Is there a gap in a qutrit chain with the moves 02 ↔ 20, 10 ↔ 21 and 11 ↔ 22?

Each site of an infinite chain has the states |0⟩, |1⟩, |2⟩, and H = Σhᵢ, where hᵢ acts on 2 consecutive sites as P₁ + P₂ + P₃ + P₄, with orthogonal projectors on
P₁: |02⟩ − 2|20⟩
P₂: 3|10⟩ + 2|21⟩
P₃: |11⟩ − |22⟩
P₄: the span of |01⟩, |12⟩
Bound Δ, the infimum of the positive spectrum over all finite defects and domain walls between zero-energy states.

All bounds are rounded outwards (lower ones down, upper ones up). The percentage width comes from the printed bounds, as does the percentage after “at least”, which is rounded down.

Up to period 3, the repeating pattern on which no term acts is 0.

Upper bounds. H maps a finite defect in such patterns only to other shapes and positions of it, and any positive level among these is at least Δ (z is the Bloch phase per step, tried at ±1). A search of hundreds of defects for low levels gave this example:
- …000 2 000… only hops, in steps of 1. On it 5H = 5 − 2z − 2z⁻¹. At z = 1 this is 1/5.

On 3 sites, h₁+h₂ splits the strings on which it acts into connected classes:
001: 1
002 020 200: [[1,−2,0], [−2,5,−2], [0,−2,4]]/5, eigenvalues 0, 3/5, 7/5
010 021 201: [[110,30,0], [30,33,−26], [0,−26,117]]/65, characteristic polynomial (x − 2)(65x² − 130x + 29), eigenvalues (65 − 6√65)/65, (65 + 6√65)/65, 2
011 022 110 121 202 220: [[195,−65,0,0,0,0], [−65,91,0,0,−52,0], [0,0,155,60,0,−65], [0,0,60,170,0,0], [0,−52,0,0,130,−52], [0,0,−65,0,−52,169]]/130, characteristic polynomial (x − 1)(x − 2)(650x⁴ − 2600x³ + 3371x² − 1542x + 203), eigenvalues 0.222, 0.544, 1, 1.46, …
012: 2
100 111 122 210 221: [[18,0,0,12,0], [0,26,−13,0,−13], [0,−13,39,0,0], [12,0,0,26,12], [0,−13,0,12,21]]/26, characteristic polynomial (x − 1)(676x⁴ − 2704x³ + 3301x² − 1194x + 81), eigenvalues 0.0875, 0.467, 1, 1.53, …
101 112 211 222: [[44,0,12,0], [0,39,0,−13], [12,0,21,−13], [0,−13,−13,26]]/26, characteristic polynomial (x − 1)(x − 2)(52x² − 104x + 21), eigenvalues (26 − √403)/26, 1, (26 + √403)/26, 2
102 120 212: [[58,−26,30], [−26,117,0], [30,0,85]]/65, characteristic polynomial (x − 2)(65x² − 130x + 49), eigenvalues (65 − 4√65)/65, (65 + 4√65)/65, 2

A short certificate, checked exactly, is M = 0.47{h₁,h₂} + 0.53{h₂,h₃} + {h₁,h₃} + ΣᵢΣ_P aᵢ(P) Pᵢ ≥ 0, where h = ΣP:
projector | a₁, a₂, a₃ | 1 − Σa
P₁ | 0.2, 0.6, 0.15 | 0.05
P₂ | 0.2, 0.5, 0.25 | 0.05
P₃ | 0.3, 0.35, 0.3 | 0.05
P₄ | 0.05, 0.7, 0.2 | 0.05
The anticommutators have total weight 1 at each distance up to 2, as in H², and farther terms commute and have products ≥ 0. So the translates of M add up to at most H² − 0.05H, and Δ ≥ 0.05.

Lower bounds. Let εₘ be the least nonzero level of m consecutive terms with open ends. Terms more than 1 apart commute, so their products are ≥ 0, and ‖h‖ ≤ 1. Squaring the block and adding its translates, as Knabe did, then gives Δ ≥ (mεₘ − 1)/(m − 1), which no length below makes positive. Gosset and Mozgunov's weights j(m + 1 − j) on the terms give (35/32)(ε₅ − 1/7) at m = 5. More flexibly, a semidefinite program makes Σᵢⱼhᵢhⱼ/(m − |i − j|) − γΣhᵢ/m + Y⊗1 − 1⊗Y ≥ 0 on the block, where Y acts on the excited states of m − 1 terms, within each class of strings that they connect. Over all translates Y cancels and only distant products are missing, so H² ≥ γH and Δ ≥ γ.
m | largest matrix | εₘ ≥ | in the class of | Gosset–Mozgunov | unknowns in Y | γ | seconds
2 | 6 | 0.0875 | 100 | none | 5 | fails (≈ −0.69) | 0.04
3 | 20 | 0.2095 | 0011 | none | 63 | 0.199999 | 0.09
4 | 60 | 0.1997 | 00011 | none | – | not run | 0.02
5 | 182 | 0.1943 | 000011 | 0.0562 | – | not run | 0.1

What mattered at m = 3. Each version of that inequality is limited by a worst block state (uncertified), whose products at distance 0, 1, … add up to about the best γ, in units of its energy. With Y = 0 it has 5, 51, 44% of its energy on successive terms, whereas Y forces equal shares.
version | % of its energy in the leading parts of h | products by distance | γ
Y = 0 | P₃: 50, P₄: 36, P₁: 13, P₂: 1 | 1.000, −1.193, 0.028 | none
no products beyond distance 1 | P₄: 43, P₂: 27, P₁: 15, P₃: 15 | 1.000, −1.250 | none
full | P₁: 100 | 1.000, −0.800, ≈0 | 0.199999

So 0.199999 ≤ Δ ≤ 1/5, a width of under 0.001% of the upper bound. The level ε₅ ≤ 0.1944, with 1, 4, 11, 47, 37% of its energy on successive terms, lies at least 2.7% below Δ: the ends put it inside the bulk gap.